Levels of the one-dimensional well (1 + x²)/(1 + x⁴)², from integrals of the potential

On the whole line, H = −d²/dx² − g v(x), with v = (1 + x²)/(1 + x⁴)². Write its levels as −κ², with κ₁ > κ₂ > …. Bound κ₁ for g = 0.25, 0.8, 2, 4, 6 and 20, using only integrals of v and its derivatives. Relative errors are in brackets.

Bounds are rounded outwards (lower ones down, upper ones up). Percentages come from the printed numbers.

The Faddeev–Zakharov trace identities say that Σκ = I₁ + m₀, Σκ³ = I₃ − 3m₂, Σκ⁵ = I₅ + 5m₄ and Σκ⁷ = I₇ − 7m₆. The I are the Korteweg–de Vries integrals below, and mₙ = −∫₀^∞ kⁿ ln|t(k)| dk/π, where t is the transmission amplitude. Since |t| ≤ 1, the mₙ are moments of a positive measure, and dropping them gives bounds that alternate in direction.

Here v′ = −2x(−1 + 4x² + 3x⁴)/(1 + x⁴)³ and v″ = 2(1 − 12x² − 26x⁴ + 36x⁶ + 21x⁸)/(1 + x⁴)⁴. Over the whole line, and enclosed in interval arithmetic,
∫v ≈ 2.221441
∫v² ≈ 1.978471
∫v³ ≈ 1.949185
∫v⁴ ≈ 1.982369
∫v′² ≈ 2.603252
∫vv′² ≈ 1.653065
∫v″² ≈ 26.08458

I₁ = (1/4)∫gv ≈ 0.555360g
I₃ = (3/16)∫g²v² ≈ 0.370963g²
I₅ = (5/32)∫(g³v³ − g²v′²/2) ≈ 0.304560g³ − 0.203379g²
I₇ = (35/256)∫(g⁴v⁴ − 2g³vv′² + g²v″²/5) ≈ 0.271027g⁴ − 0.452010g³ + 0.713250g²

For g ≤ 2 there is exactly one level: I₁ > 0 requires one, a wall at x = 0 removes at most one, and a validated node count finds none on either side of it. So κ₁ lies above I₁ and I₅^(1/5) (if I₅ > 0), and below I₃^(1/3) and I₇^(1/7). Cauchy–Schwarz does better: m₂² ≤ m₀m₄ raises the lower bound, and m₄² ≤ m₂m₆ lowers the upper one. Errors are measured from the middle of the node count's interval.
- g = 0.25: the four integrals are about 0.138840, 0.0231852, −0.00795244 and 0.0385742. So κ₁ is above 0.138 (41%), and below 0.286 (23%) and 0.629 (169%). Cauchy–Schwarz leaves 0.163 (30%) to 0.277 (19%), and node counting gives 0.2334 < κ₁ < 0.2335.
- g = 0.8: the four integrals are about 0.444288, 0.237416, 0.0257722 and 0.336064. So κ₁ is above 0.444 (25%) and 0.481 (19%), and below 0.620 (4.3%) and 0.856 (44%). Cauchy–Schwarz leaves 0.551 (7.3%) to 0.611 (2.7%), and node counting gives 0.5946 < κ₁ < 0.5947.
- g = 2: the four integrals are about 1.11072, 1.48385, 1.62296 and 3.57335. So κ₁ is above 1.110 (1.7%) and 1.101 (2.5%), and below 1.141 (1.0%) and 1.200 (6.3%). Cauchy–Schwarz leaves 1.1239 (0.47%) to 1.1312 (0.18%), and node counting gives 1.12919 < κ₁ < 1.12920.

With any number of levels, κ₁³ ≤ I₃, κ₁⁷ ≤ I₇ and κ₁² ≥ I₅/I₃. If κ₁³ has to exceed I₃/2, then κ₁⁵ + (I₃ − κ₁³)^(5/3) ≥ I₅ is stronger.
- g = 4: the four integrals are about 2.22144, 5.93541, 16.2378 and 51.8663. So κ₁ is below 1.811 (3.5%) and 1.7579 (0.48%), and above 1.654 (5.5%) and 1.733 (0.95%). As I₁ exceeds the best upper bound, there are at least two levels. Node counting gives 1.74955 < κ₁ < 1.74956, and numerically κ ≈ 1.750 and 0.7412, whose cubes make up 97% of I₃.
- g = 6: the four integrals are about 3.33216, 13.3547, 58.4633 and 279.294. So κ₁ is below 2.38 (6.9%) and 2.2359 (0.39%), and above 2.09 (6.2%) and 2.2225 (0.21%). As I₁ exceeds the best upper bound, there are at least two levels. Node counting gives 2.22720 < κ₁ < 2.22721, and numerically κ ≈ 2.227 and 1.306, whose cubes make up 99% of I₃.
- g = 20: the four integrals are about 11.1072, 148.385, 2355.13 and 40033.5. So κ₁ is below 5.30 (21%) and 4.55 (4.3%), and above 3.98 (8.8%). As I₁ exceeds twice the best upper bound, there are at least three levels. Node counting gives 4.362 < κ₁ < 4.363, and numerically κ ≈ 4.362, 3.700, 2.412 and 0.8372, whose cubes make up 99.9% of I₃.